Ising network of five spins with a staggered mode

With Pauli matrices X, Y, Z, and no cut-off on the quanta, whose energy is the unit,
H = h + a†a + gV(a + a†), g = 0.4,
h = X₁ + X₂ + X₃ + X₄ + X₅ − 0.5(Z₁Z₂ + Z₂Z₃ + Z₂Z₄ + Z₂Z₅ + Z₃Z₄ + Z₃Z₅ + Z₄Z₅),
V = Z₁ − Z₂ + Z₃ + Z₄ + Z₅.
Enclose the lowest energy E.

Bounds are rounded outwards (lower ones down, upper ones up). Gaps come from the printed numbers.

h has the lowest level −5.690. With |A|² = A†A, dropping |a + gV|² leaves h − 0.16V² ≥ −6.824, where
V² = 5 − 2(Z₁Z₂ − Z₁Z₃ − Z₁Z₄ − Z₁Z₅ + Z₂Z₃ + Z₂Z₄ + Z₂Z₅ − Z₃Z₄ − Z₃Z₅ − Z₄Z₅).
The bound ignores the commutators
C = [h, V] = −2i(Y₁ − Y₂ + Y₃ + Y₄ + Y₅),
D = [V, C] = −4(X₁ + X₂ + X₃ + X₄ + X₅),
C†C = 20 − 8(Y₁Y₂ − Y₁Y₃ − Y₁Y₄ − Y₁Y₅ + Y₂Y₃ + Y₂Y₄ + Y₂Y₅ − Y₃Y₄ − Y₃Y₅ − Y₄Y₅).

Eigenstates have ⟨[H, Va]⟩ = ⟨(C − V)a − gV²⟩ = 0. Adding cg times this and its adjoint turns the square into |a + g(1 − c)V − gcC|², and leaves h − g²[(1 + c²)V² − c(1 − c)D + c²C†C]. Its lowest level, a lower bound on E for any c, is at least −6.654 at c = 0.1, −6.617 at 0.15, −6.613 at 0.2, −6.642 at 0.25 and −6.704 at 0.3 (near the best of eleven values tried, 8 ms in all). For c = 0.2 the operator is
h − 0.1664V² + 0.0256D − 0.0064C†C = −0.96 + 0.8976(X₁ + X₂ + X₃ + X₄ + X₅) + 0.0512(Y₁Y₂ − Y₁Y₃ − Y₁Y₄ − Y₁Y₅ + Y₂Y₃ + Y₂Y₄ + Y₂Y₅ − Y₃Y₄ − Y₃Y₅ − Y₄Y₅) − 0.1672(Z₁Z₂ + Z₂Z₃ + Z₂Z₄ + Z₂Z₅) − 0.3328(Z₁Z₃ + Z₁Z₄ + Z₁Z₅) − 0.8328(Z₃Z₄ + Z₃Z₅ + Z₄Z₅).

The adiabatic bound works with the coordinate q = (a + a†)/2 instead. The zero-point energy of an oscillator of frequency κ gives a†a ≥ (1 − κ²)q² − (1 − κ)/2, and what is left can be minimized at each q. The lowest level of h + 0.8qV is concave in q, so it lies above its chords, and its slope is at most 4 in size. At q = 0, ±0.4, …, ±2.4 it is at least −5.691, −6.148, −6.916, −7.793, −8.754, −9.803, −10.952. With κ = 0.2 the worst piece is −5.162 − 2.1925q + 0.96q² − 0.4, at q ≈ 1.142, so E ≥ −6.814. A finer and wider grid gives −6.810 at κ = 0.2, and a coherent state at q = 1.1 gives E ≤ −6.354.

Ritz gives −6.084 with 1 quantum, −6.268 with 2, −6.412 with 4 and −6.44590 with 8. From below, E ≥ x if every 32×32 pivot Fₙ = h + n − x − (n + 1)g²VFₙ₊₁⁻¹V is positive, where a completed square shows Fₙ ≥ n/2 for large n. With that and Ritz at 28 quanta, E is in [−6.4462844, −6.4462843] (40 ms). Relative to the shift from h's level (≈ 0.756) the gaps are 50% (square), 22% (commutator) and 48% (adiabatic).

uncertified means | h | V² | D | C†C
lowest level at c = 0 | −5.36 | 9.14 | 14.72 | 13.45
at c = 0.2 | −5.29 | 9.44 | 13.30 | 14.38
Ritz state, with ⟨a†a⟩ ≈ 1.1 | −5.12 | 9.23 | 11.98 | 21.07

As g varies, with the lower bounds on the left:
g | square | commutator (c) | adiabatic (κ) | E | coherent state
0.1 | −5.747 | −5.732 (0.2) | −5.760 (0.88) | [−5.719, −5.718] | −5.690
0.2 | −5.925 | −5.864 (0.2) | −5.954 (0.6) | [−5.815, −5.814] | −5.692
0.3 | −6.259 | −6.127 (0.2) | −6.279 (0.35) | [−6.020, −6.019] | −5.882
0.4 | −6.824 | −6.613 (0.2) | −6.810 (0.2) | [−6.447, −6.446] | −6.354
0.6 | −9.687 | −9.531 (0.1) | −9.826 (0.05) | [−9.376, −9.375] | −9.327
0.8 | −16.042 | −15.986 (0.05) | −16.416 (0) | [−15.924, −15.923] | −15.912